Weighted clusters for the spin-1/2 Heisenberg model on a 1/2-depleted body-centred cubic lattice

Spins 1/2 sit on an infinite body-centred cubic lattice with 1/2 of its sites removed. Its 3D cell has four sites (A1 to A4), and A2(−1,0,0) is A2 shifted by (−1,0,0) cells. Each cell's eight bonds are equivalent, with J = 1: A1–A2, A1–A2(−1,0,0), A1–A4, A1–A4(−1,−1,−1), A2–A3, A2–A3(0,−1,0), A3–A4, A3–A4(0,0,−1).
H = Σ J Sᵢ·Sⱼ counts each bond once, with ħ = 1. Bound the ground-state energy per site, e.

Bounds are rounded outwards (lower ones down, upper ones up), and a tiny safety margin can shift even round values. Unless stated otherwise, gaps and percentages come from the printed numbers.

Let c be the mean of ⟨S·S⟩ over the bonds. Then e = 2c. Adding angular momenta shows 4c ≥ −3/2 on a four-arm star (A1, A2, A4, A2(−1,0,0), A4(−1,−1,−1)). Multiplying by 0.5 gives e ≥ −0.7500.

Any state bounds e from above. These repeat a unit along the given cell vectors, perhaps with commuting or disjoint gates on top, so that interval arithmetic can evaluate them on the infinite lattice.
optimized unit | repeated by | e ≤
four unentangled spins | (1,0,0) (0,1,0) (0,0,1) | −0.5 + 10⁻⁶
four spins with 8 commuting gates exp(−iθSᶻSᶻ), one a bond, in local axes | (1,0,0) (0,1,0) (0,0,1) | −0.6394
one 16-site cluster | (1,2,1) (1,1,−1) (1,0,1) | −0.6018
one 16-site cluster joined by three 4-site gates | (1,2,1) (1,1,−1) (1,0,1) | −0.6550

For Anderson's cluster bound, spread one cell's total coupling, 8 for c, over the matching terms in a cluster, to make an operator W. Averaged over its symmetry copies, ⟨W⟩ = 4e in the ground state, so e ≥ λ/4 for its lowest eigenvalue λ. The weights can be tuned, and other terms added with weights that cancel over equivalent places, since neither changes that average. These are six of 46 clusters tried with tuned weights, each the best trade-off of bound and simplicity in its size range, except V, picked as a weaker contrast:
I, A1 with its four neighbours: A1, A2, A4, A2(−1,0,0), A4(−1,−1,−1)
II, a square with four of its eight neighbours: A1, A2, A3, A4, A1(1,0,0), A3(0,−1,0), A3(0,0,1), A1(1,1,1)
III, a square with six of its eight neighbours and one further site: A1, A2, A3, A4, A1(1,0,0), A3(0,−1,0), A4(0,−1,−1), A2(−1,0,0), A2(0,1,0), A4(0,0,−1), A4(−1,−1,−1)
IV, A1 with its four neighbours and eight further sites: A1, A2(−1,0,0), A2, A4(−1,−1,−1), A4, A3(−1,−1,0), A3, A3(−1,−1,−1), A3(−1,0,0), A3(0,−1,0), A3(0,0,1), A1(−1,−1,−1), A1(1,0,0)
V, A1 with its four neighbours and eight further sites: A1, A2, A4, A2(−1,0,0), A4(−1,−1,−1), A3, A3(−1,−1,0), A2(0,1,0), A4(0,0,−1), A2(−1,−1,0), A4(−1,−1,0), A1(1,1,0), A1(−1,−1,0)
VI, A1 with its four neighbours and ten further sites: A1, A2, A4, A2(−1,0,0), A4(−1,−1,−1), A3, A3(−1,−1,0), A3(−1,0,0), A3(0,−1,0), A3(0,0,1), A3(−1,−1,−1), A1(1,0,0), A1(−1,0,0), A1(1,1,1), A1(−1,−1,−1)

The table has certified lower bounds on e, with the number of free weights in brackets. The gap is from a row's best bound to the best trial state's energy, relative to that energy's magnitude, 0.6550.
cluster | sites | bonds | equal weights | tuned weights | added pair terms | added four-site terms | gap | seconds
I | 5 | 4 | −0.7501 | none free | none free | none free | 15% | <0.1
II | 8 | 8 | −0.7392 | −0.7381 (1) | −0.7164 (3) | −0.7160 (6) | 9.3% | 0.2
III | 11 | 12 | −0.7784 | −0.7247 (5) | −0.7087 (18) | −0.7072 (167) | 8.0% | 23
IV | 13 | 14 | −0.7533 | −0.7160 (6) | −0.6974 (24) | not run | 6.5% | 2
V | 13 | 16 | −0.7839 | −0.7330 (3) | −0.7022 (12) | not run | 7.2% | 0.9
VI | 15 | 16 | −0.7268 | −0.7034 (3) | −0.6875 (13) | not run | 5.0% | 10
On VI, tuned weights close 33% of the gap from −0.7268 and added pair terms 22%.

Number the sites of VI from 1 to 15. Each row's terms share its weight evenly.
for | terms | equal weight | mean in a ground state of that W | tuned weight
c | 1–2, 1–3, 1–4, 1–5 | 2 | −0.291 | 4.3
c | 2–6, 3–6, 4–7, 5–7 | 2 | −0.352 | 1.2
c | 2–9, 3–10, 4–8, 5–11 | 2 | −0.405 | 1.2
c | 2–12, 3–14, 4–13, 5–15 | 2 | −0.405 | 1.3
Equal weights let c be −0.405 on 2–9 but −0.291 on the equivalent 1–2. Tuning gives these two terms the weights 0.30 and 1.1, and both means become −0.352 in a mixture of the tuned W's lowest states. For total Sᶻ = 3/2, 5/2, 7/2, 9/2, 11/2, W's lowest levels are −2.8139, −2.8139, −2.8139, −2.2296, −1.5594, and no other sector goes below the least of them. With these rounded weights, interval Cholesky factorization proves W ≥ −2.8140, so e ≥ −0.7035. The table's −0.7034 comes from a separate certificate, with the weights tuned to seven decimals.

That optimum still tells apart operators that the lattice makes equivalent. Added terms equalize the sets (a), (b) and (c) in turn, each the best of up to four tried, using six of the ten further free weights.
set | added terms | mean just before its turn | weight
(a) | S·S on 1–12, 1–13, 1–14, 1–15 | 0.188 | −0.43
(a) | S·S on 2–4, 3–5 | 0.197 | −0.15
(a) | S·S on 6–9, 6–10, 7–8, 7–11 | 0.239 | 0.58
(b) | S·S on 1–8, 1–9, 1–10, 1–11 | 0.189 | −0.43
(b) | S·S on 2–5, 3–4 | 0.197 | −0.15
(b) | S·S on 6–12, 6–14, 7–13, 7–15 | 0.229 | 0.58
(c) | S·S on 1–6, 1–7 | 0.209 | −0.22
(c) | S·S on 2–3, 4–5 | 0.212 | −0.42
(c) | S·S on 8–13, 9–12, 10–14, 11–15 | 0.250 | 0.64
The four earlier weights are now 3.76, 1.3, 1.47, 1.47. With this rounding, W ≥ −2.7504, so e ≥ −0.6876, a gain of 0.0159. With unrounded weights, the three steps bring 47%, 19% and 34% of the gain. The table's −0.6875 comes from a separate certificate, with all 13 free weights tuned to seven decimals.

The best lower bound is the table's entry for VI with added pair terms, whose certificate isn't printed. So −0.6875 ≤ e ≤ −0.6550, which is 0.1550 to 0.1875 below the unentangled state's −0.5. Quantum Monte Carlo on 864 sites at temperature 1/40 gives an uncertified −0.6596 ± 0.0001, 86% of the way from the lower bound to the upper.